A biaxial molecular magnet of spin 17/2 in a tilted field: bounds from sums of squares

A giant spin has the anisotropy D S_z² + E′(S_x² − S_y²), with D = −1 and E′ = −0.3, so that z is its easy axis and y its hard one. The Zeeman field is (40, 0, 8). On the 18 states of S = 17/2, with [S_x, S_y] = iS_z,
H = −0.3 S_x² + 0.3 S_y² − S_z² − 40 S_x − 8 S_z.
Bound the lowest eigenvalue E.

Bounds are rounded outwards (lower ones down, upper ones up). Gaps and percentages come from the printed numbers, unless stated otherwise.

A coherent state along the unit vector n has ⟨S_x²⟩ = 68 n_x² + 4.25, so ⟨H⟩ = −20.4 n_x² + 20.4 n_y² − 68 n_z² − 340 n_x − 68 n_z − 4.25. At n = (√0.9324, 0, 0.26), E ≤ −373.854. At the unrounded minimum the curvatures of ⟨H⟩/S are 31.056 and 51.074, so harmonic fluctuations would lower its −373.8572 by (√51.074 − √31.056)²/4, to −374.4764 (uncertified). With m the projection on the unrounded best n, the states m = 15/2 and 13/2 lie 41.1 and 82.1 above m = 17/2, and |⟨17/2|H|13/2⟩| ≈ 7.30. Mixing m ≥ 13/2 gives E ≤ −374.5007, m ≥ 9/2 gives E ≤ −374.5131 and m ≥ 1/2 gives E ≤ −374.5133.

Berezin–Lieb. H is an integral over coherent-state projectors, which resolve the identity, of a function found by S_x → 9.5 n_x and S_x² → 9.5·10 n_x² − 4.75. So E is at least that function's minimum on the sphere. The function is −28.5 n_x² + 28.5 n_y² − 95 n_z² − 380 n_x − 76 n_z + 4.75. Adding 228 (n² − 1) and completing squares, E ≥ 4.75 − 228 − 190²/199.5 − 38²/133 ≥ −415.060.

Real squares. Adding 2.62 times the Casimir S_x² + S_y² + S_z² = 80.75 gives H + 211.565 = 2.32 S_x² + 2.92 S_y² + 1.62 S_z² − 40 S_x − 8 S_z. Completing each square, E ≥ −211.565 − 20²/2.32 − 4²/1.62 ≥ −393.856. Equality would need the sharp values S_x ≈ 8.62, S_y = 0 and S_z ≈ 2.47, against ΔS_y ΔS_z ≥ |⟨S_x⟩|/2 ≈ 4.31.

Complex squares are positive too, and bring in the commutators:
A = 2.318 S_x + 0.79 iS_y − 18.965, A†A = 5.373124 S_x² + 0.6241 S_y² − 87.92174 S_x − 1.83122 S_z + 359.671225,
B = 1.618 S_z − 2.07 iS_y − 3.605, B†B = 4.2849 S_y² + 2.617924 S_z² − 3.34926 S_x − 11.66578 S_z + 12.996025.
With 2.618 times the Casimir,
H + 211.4035 = 2.318 S_x² + 2.918 S_y² + 1.618 S_z² − 40 S_x − 8 S_z = A†A/2.318 + B†B/1.618 + r S_y² − 18.965²/2.318 − 3.605²/1.618,
where r = 2.918 − 0.79²/2.318 − 2.07²/1.618 ≈ 0.00049 > 0. So E ≥ −211.4035 − 18.965²/2.318 − 3.605²/1.618 ≥ −374.601.

Diagonalization gives E ≤ −374.513345, which is about 0.656 below the best coherent state's −373.8572. Gaps are shares of that 0.656. The ground state's unrounded moments give ⟨A†A/2.318⟩ ≈ 0.069, ⟨B†B/1.618⟩ ≈ 0.017 and ⟨r S_y²⟩ ≈ 0.0016. The harmonic estimate is too high by 5.6%. The best sums of squares of polynomials of degree d in the spin give these bounds, beside the (uncertified) moments of their dual solutions. Each row has its own certificate, which isn't printed, so d = 1 can beat the rounded squares above.
d | operators | E ≥ | gap | ⟨S_x²⟩ | ⟨S_y²⟩ | ⟨S_z²⟩ | ⟨S_x⟩ | ⟨S_z⟩ | time
1 | 4 | −374.598188 | 13% | 67.37 | 3.20 | 10.17 | 8.18 | 2.22 | 30 ms
2 | 9 | −374.513346 | 0.00015% | 67.41 | 3.31 | 10.02 | 8.19 | 2.23 | 70 ms
exact | – | −374.513346 | – | 67.41 | 3.31 | 10.02 | 8.19 | 2.23 | –

For other spins, with the linear terms multiplied by S/8.5, the energy, that scale and each method's gap are below. The row S = 17/2 uses the figures above, and the others unrounded ones.
S | E ≤ | scale | Berezin–Lieb | real squares | d = 1 | d = 2
2 | −21.321 | 0.123 | 7836% | 3435% | 69% | ≤0.01%
4 | −83.769 | 0.287 | 6669% | 3085% | 30% | ≤0.01%
17/2 | −374.513 | 0.656 | 6181% | 2949% | 13% | 0.00015%
17 | −1491.251 | 1.35 | 5984% | 2896% | 6.3% | ≤0.01%
34 | −5951.295 | 2.75 | 5891% | 2873% | 3.1% | ≤0.01%